Closed-walk bounds for the Γ-matrix Kitaev model on the bond-decorated CdSO₄ net, K = (1, 3)

Spins 3/2, each with five anticommuting Hermitian matrices Γ that square to 1, sit on the infinite CdSO₄ net with an extra site on every bond. Its 3D cell has six sites (A1, A2, B1, B2, C1, C2), and B1(−1,0,0) is B1 shifted by (−1,0,0) cells. Each cell's eight bonds form two symmetry classes:
class 1, K₁ = 1: A1–B1, A1–B1(−1,0,0), A2–B2, A2–B2(0,1,0) (making chains)
class 2, K₂ = 3: A1–C1, A1–C2, A2–C1, A2–C2(0,0,−1) (making chains)
A site uses a different Γ for each of its bonds in H = Σ K ΓᵢΓⱼ. Bound the ground-state energy per site, e, without assuming a flux sector.

Bounds are rounded outwards (lower ones down, upper ones up). Gaps come from the printed bounds.

Kitaev's mapping turns H into free Majorana fermions with conserved bond signs uᵢⱼ = −uⱼᵢ = ±1. For the best signs, e = −⟨|ε|⟩/2, averaged over the eigenvalues ε of Mᵢⱼ = iKuᵢⱼ. Row sums show |ε| ≤ 8. The moments μₙ = ⟨εⁿ⟩ count closed walks, and odd loops cancel against their reverses. Let w₁, w₂, w₃, w₄ be the mean product of iu around these loops, from −1 (π flux) to 1:
w₁: A1–C1–A2–B2(0,1,0)–A2(0,1,0)–C1(0,1,0)–A1(0,1,0)–C2(0,1,0)–A2(0,1,1)–B2(0,1,1)–A2(0,0,1)–C2, two dodecagons a cell
w₂: A1–B1–A1(1,0,0)–C1(1,0,0)–A2(1,0,0)–B2(1,1,0)–A2(1,1,0)–C1(1,1,0)–A1(1,1,0)–B1(0,1,0)–A1(0,1,0)–C2(0,1,0)–A2(0,1,1)–B2(0,1,1)–A2(0,0,1)–C2, four 16-site loops a cell
w₃: A1–B1–A1(1,0,0)–C1(1,0,0)–A2(1,0,0)–B2(1,1,0)–A2(1,1,0)–C1(1,1,0)–A1(1,1,0)–B1(0,1,0)–A1(0,1,0)–C1(0,1,0)–A2(0,1,0)–B2(0,1,0)–A2–C1, two 16-site loops a cell
w₄: A1–B1–A1(1,0,0)–B1(1,0,0)–A1(2,0,0)–C2(2,0,0)–A2(2,0,1)–C1(2,0,1)–A1(2,0,1)–B1(1,0,1)–A1(1,0,1)–B1(0,0,1)–A1(0,0,1)–C1(0,0,1)–A2(0,0,1)–C2, two 16-site loops a cell
With ΣK² = 20 at A1, 2 at B1 and 18 at C1,
  μ₂ = 40/3
  μ₄ = 376
  μ₆ = 35680/3
  μ₈ = 1188536/3
  μ₁₀ = 13591200
  μ₁₂ = 475249648 + 52488w₁
  μ₁₄ = 16843430720 + 7348320w₁
  μ₁₆ = 602963723208 + 633915072w₁ + 139968w₂ + 69984w₃ + 69984w₄

Per cell, M maps the amplitudes of four B and C sites onto only two A sites, so 1/3 of the modes are zero in every sector. Leaving those out makes μ₀ = 2/3. Cauchy–Schwarz gives e ≥ −√(μ₀μ₂)/2 ≥ −1.4908. An even polynomial that touches t = |ε| from above at 3 and 6 uses more:
  32076 + 6075t² − 108t⁴ + t⁶ − 26244t = (t − 3)²(t − 6)²(99 + 18t + t²) ≥ 0.
Averaging gives 26244⟨|ε|⟩ ≤ 221008/3 for any flux. So e ≥ −27626/19683 > −1.4036.

For a trial sector, take u = 1 along each bond as listed, but −1 on A2(0,1,0)–C1(0,1,0), repeated by (1,1,0), (1,−1,0) and (0,0,1). Then w₁ = −1, w₂ = −1, w₃ = 1 and w₄ = 1, and this sector has μ₄ = 376 and μ₆ = 35680/3. Hölder's inequality gives e ≤ −√(μ₂³/μ₄)/2 ≤ −1.2554, and polynomials under |ε| of degree 8, 12, 16, 20 and 32 give −1.3470, −1.3730, −1.3827, −1.3862 and −1.3882. An uncertified band sum is −1.3884.

Any even polynomial above |ε| on [0, 8] bounds e from below once every loop is given its worst flux. A linear program picks one of each degree, and Sturm's theorem checks it. The last two columns describe the uncertified optimum, and unlike the others use that two loops' signs can fix a third's.
degree | loop types | e ≥ | relative gap to −1.3882 | touches at t | w₁, w₂, w₃, w₄
2 | 0 | −1.4908 | 7.4% | 4.5 | –
4 | 0 | −1.4479 | 4.3% | 4.0, 8.0 | –
6 | 0 | −1.4017 | 0.97% | 2.7, 5.7 | –
8 | 0 | −1.3980 | 0.71% | 2.5, 5.6, 8.0 | –
10 | 0 | −1.3912 | 0.22% | 2.1, 4.5, 6.0 | –
12 | 1 | −1.3906 | 0.17% | 2.0, 4.3, 5.9, 8.0 | −1
14 | 1 | −1.3891 | 0.065% | 1.8, 3.6, 5.2, 6.1 | −1
16 | 4 | −1.3890 | 0.058% | 1.8, 3.5, 5.1, 6.0, 8.0 | −1, −1, 1, 1
18 | 4 | −1.3887 | 0.036% | 1.7, 3.1, 4.5, 5.5, 6.1 | −1, −1, 1, 1
20 | 11 | −1.3886 | 0.029% | 1.6, 3.0, 4.4, 5.5, 6.1, 8.0 | −1, −1, 1, 1

The best lower bound is the table's entry for degree 20, from a separate polynomial that isn't printed. So −1.3886 ≤ e ≤ −1.3882. At degree 20, and using that two loops' signs can fix a third's, w₁ ≥ 0.38 would force e ≥ −1.3881, so over 31% of those dodecagons have π flux. Only w₁, w₂ and w₃ were tested in this way.